Stretching zero-point energy of iodoallene

Consider the 6 bonds of iodoallene (SMILES C=C=CI), leaving out all other motion: 1 is C–I (2.134 Å, a = 1.53 Å⁻¹); 2 is C–C (1.302 Å, a = 1.89 Å⁻¹); 3 is C–C (1.311 Å, a = 1.87 Å⁻¹); 4 is C–H (1.092 Å, a = 1.94 Å⁻¹); 5 and 6 are C–H (1.096 Å, a = 1.93 Å⁻¹). With Δrᵢ a bond's extension and aᵢ its Morse parameter, let xᵢ = aᵢΔrᵢ ∈ ℝ, pᵢ = −i∂/∂xᵢ and yᵢ = 1 − exp(−xᵢ). Wilson's kinetic matrix and B3LYP/def2-SVP force constants, rounded and without couplings under 0.4%, give symmetric matrices g and f. In cm⁻¹, H = p·gp + y·fy, with

p·gp = 3.6p₁² + 10p₂² + 9.82p₃² + 68.2p₄² + 67.5(p₅² + p₆²) − 4.4p₁p₂ − 3.2p₁p₄ − 9.9p₂p₃ − 5.8p₂p₄ − 5.3(p₃p₅ + p₃p₆) − 4.8p₅p₆,
y·fy = 23700y₁² + 76500y₂² + 76100y₃² + 37700y₄² + 37300(y₅² + y₆²) + 7700y₁y₂ − 2000y₁y₃ + 880y₁y₄ + 5600y₂y₃ + 1100y₂y₄ − 690(y₂y₅ + y₂y₆) − 550y₃y₄ + 1900(y₃y₅ + y₃y₆) + 370y₅y₆.

Bound its lowest eigenvalue E. All claims are about this model, not about experiment.

Bounds, including any figure marked "at least", are rounded outwards (lower ones down, upper ones up); within lower bounds, ε and d·η/2 are rounded up, and the bonds' energies down. The percentages below come from the printed numbers.

Uncoupled, each bond would be a Morse oscillator with energy √(gᵢᵢfᵢᵢ) − gᵢᵢ/4, in all 291.196 + 872.143 + 862.011 + 1586.427 + 2·1569.867 = 6751.511. Since |2gᵢⱼpᵢpⱼ| ≤ ε(gᵢᵢpᵢ² + gⱼⱼpⱼ²) for ε = |gᵢⱼ|/√(gᵢᵢgⱼⱼ), and likewise for f, paying for the cross terms leaves the shares (0.53, 0.021, 0.294, 0.785, 0.861, 0.861) of the gᵢᵢ and (0.87, 0.847, 0.897, 0.968, 0.97, 0.97) of the fᵢᵢ. So E ≥ 197.86 + 116.59 + 443.21 + 1384.38 + 2·1435.55 = 5013.14, and with one quantum in bond 2 the next level is at least 5246.02.

Completing a square with any vector field F(x) gives p·gp ≥ div F − F·g⁻¹F. Take F = N(y − η) for a matrix N with diagonal d, so that div F = Σdᵢ(1 − yᵢ), and put η = f⁻¹d/2. What remains is a quadratic form, and

E ≥ tr N − d·η/2 whenever f − Nᵀg⁻¹N ⪰ 0.

For N = diag(145.1, 418, 461, 1456.3, 1480.3, 1480.3) that matrix has the pivots 16300, 46300, 38200, 3060, 2880, 2.23, and E ≥ 5441 − 44.50. The choice N = √(gf) makes the matrix vanish. Its trace is half the sum of the harmonic frequencies 514.8, 1240.4, 2068.0, 3130.2, 3212.5, 3221.4, which before their rounding is at least 6693.69. It has d = (268.93, 830.54, 823.02, 1601.51, 1584.84, 1584.84) and η = (0.00466, 0.00505, 0.00483, 0.0211, 0.0211, 0.0211), whose unrounded values give d·η/2 ≤ 55.04.

From above, take the product of exp(−bᵢ(1 − mᵢ)xᵢ + bᵢyᵢ), with b = (81.14, 87.46, 88.03, 23.51, 23.51, 23.51) and means ⟨y⟩ = m = (0.00512, 0.00531, 0.0051, 0.0212, 0.0211, 0.0211). Its energy is 3348.44 (kinetic) + 3348.22 (variances) + 55.80 (m·fm). Ritz's method multiplies it by polynomials in y. Each distance below is to the best opposite bound, 6638.65 or 6638.96, relative to the anharmonic correction 55.04.

method | bound | distance | time
N diagonal | ≥ 5396.50 | 2260% | 30 ms
N on bonds that meet (20 entries) | ≥ 6575.0 | 116% | 40 ms
N full (36 entries) | ≥ 6638.65 | 0.56% | 20 ms
degree 0 (1 function) | ≤ 6752.5 | 207% | 50 ms
degree 2 (28 functions) | ≤ 6648.8 | 18% | 50 ms
degree 4 (210 functions) | ≤ 6639.9 | 2.3% | 70 ms
degree 6 (924 functions) | ≤ 6639.05 | 0.73% | 90 ms
degree 8 (3003 functions) | ≤ 6638.96 | 0.56% | 200 ms

Temple's inequality cannot start, since 5246.02 is 1390 below the trial energy. So 6638.65 ≤ E ≤ 6638.96 for iodoallene, and the uncoupled value is too high by at least 110.

Forcing some entries of N to zero, and maximizing its trace again, shows what the 5 kinds of pair with the largest |NᵢⱼNⱼᵢ| are worth; the loss is the fall in the lower bound. Couplings are relative to the geometric mean of the diagonal, and the correlation of the y's is the Ritz state's.

pairs | bonds | in g | in f | correlation | loss
(2,3) | C–C, C–C | −0.500 | 0.037 | −0.290 | 410
(2,4) | C–C, C–H | −0.111 | 0.010 | −0.060 | 78
(1,2) | C–I, C–C | −0.367 | 0.090 | −0.223 | 160
(3,5) (3,6) | C–C, C–H | −0.103 | 0.018 | −0.061 | 110
(1,3) | C–I, C–C | 0 | −0.024 | −0.023 | 51

For other masses, recalculate the full N, and the Ritz value at degree 8 with b and m adapted to the new g. A deuteron on bond 4 makes g₄₄ = 36.75 and 6214.46 ≤ E ≤ 6214.77. A deuteron on bond 5 makes g₅₅ = 36.37 and 6221.26 ≤ E ≤ 6221.57. In this model deuterium therefore prefers bond 4 (C–H), by at least 6.4 cm⁻¹.

Gaps and ratios use the printed bounds unless stated. Intermediate decimals and uncertified values are each rounded from full precision. The final lower bound is that of the full N, kept to eight decimals.